Lattice gas on the strained honeycomb lattice, with V₁, V₂, V₃ and W

The infinite strained honeycomb lattice has sites (0,0), (0,2), repeated with periods (1,3) and (−1,3), with metric R² = 4x² + y². Each site has an occupation n = 0 or 1, and H = Σ V nᵢnⱼ + Σ W nᵢnⱼnₖ, counting each pair once, with couplings labelled by symmetry class. W acts on every image of the triangle (1,−1), (0,0), (0,2) (2 per site).

class | R² | example | pairs per site
1 | 4 | (0,0) to (0,2) | 1/2
2 | 5 | (1,−1) to (0,0) | 1
3 | 13 | (0,0) to (1,3) | 2

Bound the least energy per site E₀ at each density θ from 0 to 1, for (V₁, V₂, V₃, W) = (8, 7, 3, −1), (4, 4, 1, 1), (12, 4, 3, −1), (5, −4, 4, 3) and (4, 1, 1, −1).

With spatial averages θ = ⟨n⟩, P = ⟨nᵢnⱼ⟩ and T = ⟨nᵢnⱼnₖ⟩, the energy per site is E = (1/2)V₁P₁ + V₂P₂ + 2V₃P₃ + 2WT. An inequality that holds in every state of a small cluster can be averaged over all the cluster's symmetry images. That makes it a linear constraint on these moments in any configuration, periodic or not. Below, a, b, c, … are the values on a cluster's sites, in order, and brackets give the classes of their pairs. Coexisting domains of two structures attain the chord between their points (θ, E). Kanamori's method proves a chord to be E₀ by writing E minus the chord as a sum of nonnegative terms.

For (8, 7, 3, −1), E = 4P₁ + 7P₂ + 6P₃ − 2T. A search of periodic cells suggests these structures, with moments (θ, P₁, P₂, P₃, T):
I: the empty lattice; (0, 0, 0, 0, 0); E = 0
II: particles only where y ≡ 0, 5 mod 9 (6-site cell); (1/3, 0, 0, 0, 0); E = 0
III: particles only where x ≡ 0 mod 2 (4-site cell); (1/2, 1/2, 0, 0, 0); E = 2
IV: vacancies only where y ≡ 0, 5 mod 9 (6-site cell); (2/3, 1/3, 1/3, 1/3, 0); E = 17/3
V: the full lattice; (1, 1, 1, 1, 1); E = 15

On the triangle a (1,−1), b (0,0), c (0,2) [bc in class 1; abc in T], L₁ = ⟨bc(1−a)⟩ = P₁ − T ≥ 0.
Chord I–II is exact, as E = 2L₁ + 2P₁ + 7P₂ + 6P₃ ≥ 0.
On the triangle a (1,−1), b (0,0), c (0,2) [bc in class 1; ab in 2; ac in 3; abc in T], L₂ = ⟨(1−a)(1−b)(1−c)⟩ = 1 − 3θ + P₁ + P₂ + P₃ − T ≥ 0.
Chord II–III is exact, as E − (12θ − 4) = 4L₂ + 3P₂ + 2P₃ + 2T ≥ 0.
On (0,0), (1,3) [in class 3], L₃ = ⟨(1−a)(1−b)⟩ = 1 − 2θ + P₃ ≥ 0.
On (1,−1), (0,0) [in class 2], L₄ = ⟨(1−a)(1−b)⟩ = 1 − 2θ + P₂ ≥ 0.
Chord III–IV is exact, as E − (22θ − 9) = 4L₂ + 2L₃ + 3L₄ + 2T ≥ 0.
On (0,0), (0,2) [in class 1], L₅ = ⟨(1−a)(1−b)⟩ = 1 − 2θ + P₁ ≥ 0.
Chord IV–V is exact, as E − (28θ − 13) = 2L₂ + 4L₃ + 5L₄ + 2L₅ ≥ 0.

So at chemical potential μ the ground state has θ = 1/3 for 0 < μ < 12, θ = 1/2 for 12 < μ < 22 and θ = 2/3 for 22 < μ < 28. A linear program at fixed θ also bounds E₀, starting from the range that the one-site moment leaves each term alone (Fréchet's inequalities). The table gives its bound at the θ of II, III and IV as larger clusters are admitted, and the worst gap there, relative to the 2 by which III beats a random arrangement with the same θ, which has E = 4.

θ | 1/3 | 1/2 | 2/3 | gap
each term alone (Fréchet) | −2/3 | −1 | 13/3 | 150%
plus L on ≤ 3 sites | 0 | 2 | 17/3 | 0

For (4, 4, 1, 1), E = 2P₁ + 4P₂ + 2P₃ + 2T. The candidates are:
I: θ = 0, E = 0
II: θ = 1/3, E = 0
VI: particles only where y ≡ 2 mod 3 (2-site cell); (1/2, 0, 0, 1/2, 0); E = 1
IV: θ = 2/3, E = 8/3
V: θ = 1, E = 10

Chord I–II is exact, as E = 2P₁ + 4P₂ + 2P₃ + 2T ≥ 0.
Chord II–VI is exact, as E − (6θ − 2) = 2L₂ + 2P₂ + 4T ≥ 0.
Chord VI–IV is exact, as E − (10θ − 4) = 2L₂ + 2L₄ + 4T ≥ 0.
On (1,−1), (0,0), (0,2) [bc in 1; ab in 2; abc in T], L₆ = ⟨b(1−a)(1−c)⟩ = θ − P₁ − P₂ + T ≥ 0.
Chord IV–V is exact, as E − (22θ − 12) = 2L₃ + 6L₄ + 4L₅ + 2L₆ ≥ 0.
So θ = 1/3 for 0 < μ < 6, θ = 1/2 for 6 < μ < 10 and θ = 2/3 for 10 < μ < 22.

For (12, 4, 3, −1), E = 6P₁ + 4P₂ + 6P₃ − 2T. The candidates are:
I: θ = 0, E = 0
II: θ = 1/3, E = 0
VII: particles only where y ≡ 0, 5 mod 6 (4-site cell); (1/2, 0, 1/2, 0, 0); E = 2
IV: θ = 2/3, E = 16/3
V: θ = 1, E = 14

Chord I–II is exact, as E = 2L₁ + 4P₁ + 4P₂ + 6P₃ ≥ 0.
Chord II–VII is exact, as E − (12θ − 4) = 4L₂ + 2P₁ + 2P₃ + 2T ≥ 0.
Chord VII–IV is exact, as E − (20θ − 8) = 4L₂ + 2L₃ + 2L₅ + 2T ≥ 0.
Chord IV–V is exact, as E − (26θ − 12) = 2L₂ + 4L₃ + 2L₄ + 4L₅ ≥ 0.
So θ = 1/3 for 0 < μ < 12, θ = 1/2 for 12 < μ < 20 and θ = 2/3 for 20 < μ < 26. At θ = 1/2 the linear program's bound, with Fréchet's inequalities always kept, drops from 2 to 0 without L₂. No other single L matters there.

For (5, −4, 4, 3), E = (5/2)P₁ − 4P₂ + 8P₃ + 6T. The candidates are:
I: θ = 0, E = 0
VII: θ = 1/2, E = −2
IV: θ = 2/3, E = 13/6
V: θ = 1, E = 25/2

Chord I–VII is exact, as E + 4θ = 4L₆ + (13/2)P₁ + 8P₃ + 2T ≥ 0.
Chord VII–IV is exact, as E − (25θ − 29/2) = 8L₃ + (13/2)L₅ + 4L₆ + 2T ≥ 0.
Chord IV–V is exact, as E − (31θ − 37/2) = 8L₃ + 2L₄ + (17/2)L₅ + 6L₆ ≥ 0.
So θ = 1/2 for −4 < μ < 25 and θ = 2/3 for 25 < μ < 31.

For (4, 1, 1, −1), E = 2P₁ + P₂ + 2P₃ − 2T. The candidates are:
I: θ = 0, E = 0
II: θ = 1/3, E = 0
VII: θ = 1/2, E = 1/2
V: θ = 1, E = 3

Chord I–II is exact, as E = 2L₁ + P₂ + 2P₃ ≥ 0.
Chord II–VII is exact, as E − (3θ − 1) = L₁ + L₂ + P₃ ≥ 0.
Chord VII–V is exact, as E − (5θ − 2) = L₁ + L₂ + L₃ ≥ 0.
So θ = 1/3 for 0 < μ < 3 and θ = 1/2 for 3 < μ < 5. At θ = 1/2 the linear program's bound drops from 1/2 to 0 without L₂. No other single L matters there.

The searches whose results were kept took 0.4 s.